Ground-state conditions on ⟨Z⟩ for the spin-1/2 XXZ model in a field on the diamond lattice, Δ = 0.5, h = 3.5

Spins 1/2 with Pauli matrices X, Y, Z sit on the infinite diamond lattice. Its 3D cell has two sites (A1, A2), and A2(1,0,0) is A2 shifted by (1,0,0) cells. Each cell's four bonds are equivalent, with J = 1: A1–A2, A1–A2(1,0,0), A1–A2(0,1,0), A1–A2(0,0,−1).
H = Σ J (XᵢXⱼ + YᵢYⱼ + Δ ZᵢZⱼ) − h Σ Zᵢ counts each bond once, with Δ = 0.5 and h = 3.5. Bound m, the mean of ⟨Z⟩ over the sites, from both sides, for every periodic state that has the least energy per site, e.

Bounds and ranges are rounded outwards (lower ends down, upper ends up), and a tiny safety margin can shift even round values. Widths and percentages come from the printed numbers.

Let t be the mean of ⟨XX + YY⟩ over the bonds, z that of ⟨ZZ⟩ over the bonds and m that of ⟨Z⟩ over the sites. Then e = 2t + z − 3.5 m. Averaged over spin rotations about z, a bond has ⟨XX⟩ = ⟨YY⟩ = t/2. A ground state is stationary, ⟨[H, O]⟩ = 0 for any local O. It is also stable, ⟨P†[H, P]⟩ ≥ 0, as no local operator P can lower its energy (Bratteli–Kishimoto–Robinson). Both conditions are linear in the state, so they survive averaging over symmetries.

Call A1 site 0 and its neighbours A2, A2(1,0,0), A2(0,1,0), A2(0,0,−1) sites 1 to 4. Then
  [H, X₀]/2i = −3.5 Y₀ + 0.5 Y₀Z₁ + 0.5 Y₀Z₂ + 0.5 Y₀Z₃ + 0.5 Y₀Z₄ − Z₀Y₁ − Z₀Y₂ − Z₀Y₃ − Z₀Y₄
  [H, Y₀]/2i = 3.5 X₀ − 0.5 X₀Z₁ − 0.5 X₀Z₂ − 0.5 X₀Z₃ − 0.5 X₀Z₄ + Z₀X₁ + Z₀X₂ + Z₀X₃ + Z₀X₄
For P = aX₀ + ibY₀, stability reads a²(3.5 m − 2z − 2t) + 2ab(−3.5 + 2m) + b²(3.5 m − 2z − 2t) ≥ 0 for all real a and b. In particular a = ±b gives 11m − 4z − 4t − 7 ≥ 0 and 3m − 4z − 4t + 7 ≥ 0.

Any state bounds e from above. These repeat a unit along the given cell vectors, perhaps with commuting or disjoint gates on top, so that interval arithmetic can evaluate them on the infinite lattice.
optimized unit | repeated by | e ≤
two unentangled spins | (1,0,0) (0,1,0) (0,0,1) | −3.0208
two spins with 4 commuting gates exp(−iθSᶻSᶻ), one a bond, in local axes | (1,0,0) (0,1,0) (0,0,1) | −3.1671
one 16-site cluster | (2,−1,0) (1,0,2) (0,2,0) | −3.1239
one 14-site cluster joined by three 4-site and one 2-site gate | (2,−1,0) (1,0,2) (0,2,1) | −3.1816

The matrix ⟨P†Q⟩ over any list of operators is positive semidefinite in every state. A ground state averaged over symmetries keeps its energy, so entries can be equated under translations and 48 point operations, and many vanish or coincide by spin symmetries and time reversal. Optimizing over the remaining entries, or moments, is a semidefinite program, whose dual certificate is verified in interval arithmetic. The list is centred on A1, with 1 included, and reach is the sum of an operator's sites' distances from the centre, in bonds. This positivity uses X, Y, Z to reach 3 (123); H's own bond strings to reach 3 (48); other Pauli strings on bonds to reach 3 (96); products of spins two steps apart to reach 2 (162). Stability uses X, Y, Z to reach 3 (123); bond strings to reach 1 (36). The equations come from those short products O of two listed operators whose commutator needs no new moment. Each row minimizes and maximizes m, and also e where no trial energy is assumed.
row | constraints | moments | equations | m | width, of the possible 2 | e | seconds for m
1 | positivity, and e at most the unentangled state's | 308 | 0 | 0.212 to 0.757 | 27% | ≥ −3.2584 | 2
2 | positivity, and e at most the best trial state's | 308 | 0 | 0.323 to 0.631 | 15% | ≥ −3.2584 | 3
3 | positivity and stationarity, with no trial state | 308 | 8 | −1.000 to 1.000 | 100% | −3.2580 to 4.5001 | 2
4 | row 3, and stability for P on one site | 308 | 8 | 0.169 to 1.000 | 42% | −3.2580 to −2.4999 | 3
5 | row 3, and stability for sums of one-site operators | 346 | 10 | 0.214 to 0.832 | 31% | −3.2580 to −2.4999 | 3
6 | row 5, with bond strings in those sums | 461 | 22 | 0.267 to 0.815 | 27% | −3.2580 to −2.5110 | 4
7 | row 6 without stationarity | 461 | 0 | 0.261 to 0.815 | 28% | −3.2584 to −2.5110 | 4
8 | row 6, and e at most the best trial state's | 461 | 22 | 0.380 to 0.586 | 10% | ≥ −3.2580 | 3
9 | row 8 with longer lists | 1080 | 50 | 0.397 to 0.578 | 9.1% | ≥ −3.2492 | 16

Row 9 takes H's own bond strings to reach 5 (156); three-spin products to reach 2 (162) for positivity and X, Y, Z to reach 4 (249) for stability. The trial energy alone (row 2) leaves a window of 0.308, stability and stationarity alone (row 6) leave 0.548, and together (row 8) they leave 0.206. With no wavefunction at all, the conditions prove e ≤ −2.5110, which is weaker than even the unentangled state.

The rows' certificates aren't printed. Row 9 gives the best lower bound on e, and a trial state the best upper one. So −3.2492 ≤ e ≤ −3.1816, which is 0.1608 to 0.2284 below the unentangled state's −3.0208. Diagonalizing 16 sites with periods (2,0,0) (1,0,2) (1,−2,0) gives an uncertified −3.2705, which the lower bound rules out for the infinite lattice.
The result is 0.397 ≤ m ≤ 0.578, from row 9. The unentangled state has 0.583, which is ruled out, and the best trial state has 0.495. Row 8 also bounds other symmetry-averaged means:
mean | proved range
t | −0.908 to −0.689
z | −0.059 to 0.259
XX on A1–A1(1,0,0) (2 steps apart) | 0.266 to 0.387
XX on A1–A2(1,1,0) (3 steps apart) | −0.401 to −0.193
XX on A1–A2(−1,0,0) (3 steps apart) | −0.416 to −0.159
XX on A1–A1(1,1,1) (4 steps apart) | 0.087 to 0.473

At other fields, row 6 needs no trial state to give:
h | m | e | width of e's range, relative to its lower end
0.5 | −0.269 to 0.408 | −2.4715 to −0.7567 | 69%
1.5 | −0.125 to 0.544 | −2.5970 to −1.0169 | 61%
2.5 | 0.030 to 0.689 | −2.8572 to −1.6696 | 42%
4.5 | 0.531 to 0.924 | −3.8120 to −3.4999 | 8.2%
5.5 | 0.781 to 1.000 | −4.5522 to −4.4999 | 1.1%
7.5 | 0.999 to 1.000 | −6.5001 to −6.4999 | 0.0031%